A particle in an undecomino

· · A · ·
· B C D E
F G H I J
K · · · ·

A to K are unit squares. Bound the lowest eigenvalue λ of the continuum −∇² in the lettered region, with ψ = 0 on its walls. How much does λ rise when one square is removed?

Bounds, including those on each rise, are rounded outwards (lower ones down, upper ones up). Gaps and rises come from the printed bounds.

Enlarging the region lowers λ, so the enclosing 5×4 box gives λ ≥ π²(1/25 + 1/16) ≥ 1.011. Rounding it into a disc of the same area 11 also lowers it (Faber–Krahn), so λ ≥ 2.4048²π/11 ≥ 1.651. Along a wall-to-wall chord of length ℓ, the kinetic energy is at least π²/ℓ² per unit probability. Summed over the axis-parallel chords through a point, 1/ℓ² is 1/25 + 1/9 = 34/225 in H; 1/16 + 1/9 = 25/144 in C; 1/25 + 1/4 = 29/100 in F, G, I and J; 1/16 + 1/4 = 5/16 in B, D and E; 1/9 + 1 = 10/9 in A; 1/4 + 1 = 5/4 in K. So λ ≥ 34π²/225 ≥ 1.491.

The inscribed 4×2 rectangle BCDEGHIJ gives λ ≤ 5π²/16 ≤ 3.085. A better trial state mixes the normalized ground states of two rectangles, each extended by zero: u₁ on BCDEGHIJ (4×2, level 3.085) and u₂ on ACH (1×3, level 10.97). Where they overlap, (∫uᵢuⱼ, ∫∇uᵢ·∇uⱼ) is (0.469, 0.805) for u₁u₂. These are rounded to the safe side, and ψ = 10u₁ + u₂ has ∫ψ² ≥ 110.38 and ∫|∇ψ|² ≤ 335.57, so λ ≤ 3.041.

Hersch's method gives each shared edge its own number p, and adds p∫ψ² over that edge to the energy on one side and −p∫ψ² on the other, which changes nothing in total. Each square then separates into intervals with these Robin coefficients at their ends (∞ at walls), and λ is at least the lowest square's level. The table gives each interval's two coefficients and its ground state, with rounded constants and coordinates measured within the square, and adds up the exact levels, each rounded down.

square | x ends: ground state | y ends: ground state | level ≥
A | (∞, ∞): sin(πx) | (−2.69, ∞): sinh(2.66(1−y)) | 9.869 − 7.097 = 2.772
B | (∞, −0.87): sin(0.616x) | (−0.05, ∞): sin(1.54(1−y)) | 0.380 + 2.366 = 2.746
C | (0.87, 0.45): cos(1.08x − 0.68) | (0.16, 2.69): sin(1.26(1−y) + 0.44) | 1.157 + 1.585 = 2.742
D | (−0.45, 0.89): sin(0.186(1−x) + 0.21) | (0.13, ∞): sin(1.65(1−y)) | 0.034 + 2.720 = 2.754
E | (−0.89, ∞): sin(0.568(1−x)) | (−0.02, ∞): sin(1.56(1−y)) | 0.322 + 2.427 = 2.749
F | (∞, −1.86): sinh(1.75x) | (2.69, ∞): sin(2.41(1−y)) | −3.067 + 5.812 = 2.745
G | (1.86, −0.56): sin(0.424x + 0.22) | (∞, 0.05): sin(1.60y) | 0.179 + 2.566 = 2.745
H | (0.56, 0.12): cos(0.777x − 0.62) | (∞, −0.16): sin(1.46y) | 0.604 + 2.136 = 2.740
I | (−0.12, 0.92): cos(0.735x + 0.16) | (∞, −0.13): sin(1.48y) | 0.540 + 2.200 = 2.740
J | (−0.92, ∞): sin(0.486(1−x)) | (∞, 0.02): sin(1.58y) | 0.236 + 2.507 = 2.743
K | (∞, ∞): sin(πx) | (∞, −2.69): sinh(2.66y) | 9.869 − 7.097 = 2.772

Hence λ ≥ 2.740, set by H and I. Subdividing tightens this. Each row below uses the optimal p on its grid for the lower bound, and Rayleigh–Ritz with piecewise biquadratic functions for the upper one. Graded parts grow as 1:3:5:… from both ends.

parts per side | numbers p | functions | lower | upper | gap/upper | time
1 | 13 | 27 | 2.745 | 2.904 | 5.5% | 6 ms
2 equal | 70 | 141 | 2.786 | 2.878 | 3.2% | 20 ms
4 equal | 316 | 633 | 2.825 | 2.869 | 1.5% | 30 ms
8 equal | 1336 | 2673 | 2.846 | 2.866 | 0.70% | 0.1 s
8 graded | 1336 | 2673 | 2.8549 | 2.8639 | 0.31% | 0.1 s
16 graded | 5488 | 10977 | 2.8609 | 2.8636 | 0.094% | 0.6 s

The certificate's 2.740 closes 90% of the gap between Faber–Krahn's 1.651 and the upper bound 2.8636.

Removing a square can only raise λ. The same method encloses the new level, here for seven of the squares, favouring the well-occupied ones, beside the (uncertified) probability that each held before. Rises are measured from [2.8609, 2.8636].

removed | probability | lower | upper | rise
C, which cuts off A | 26% | 4.694 | 4.699 | 63% to 65%
D | 18% | 4.293 | 4.305 | 49% to 51%
F, which cuts off K | 0.1% | 2.888 | 2.893 | 0.85% to 1.2%
G, which cuts off FK | 5.9% | 3.362 | 3.368 | 17% to 18%
H | 20% | 4.662 | 4.670 | 62% to 64%
I | 17% | 4.162 | 4.177 | 45% to 47%
J | 3.2% | 3.159 | 3.167 | 10% to 11%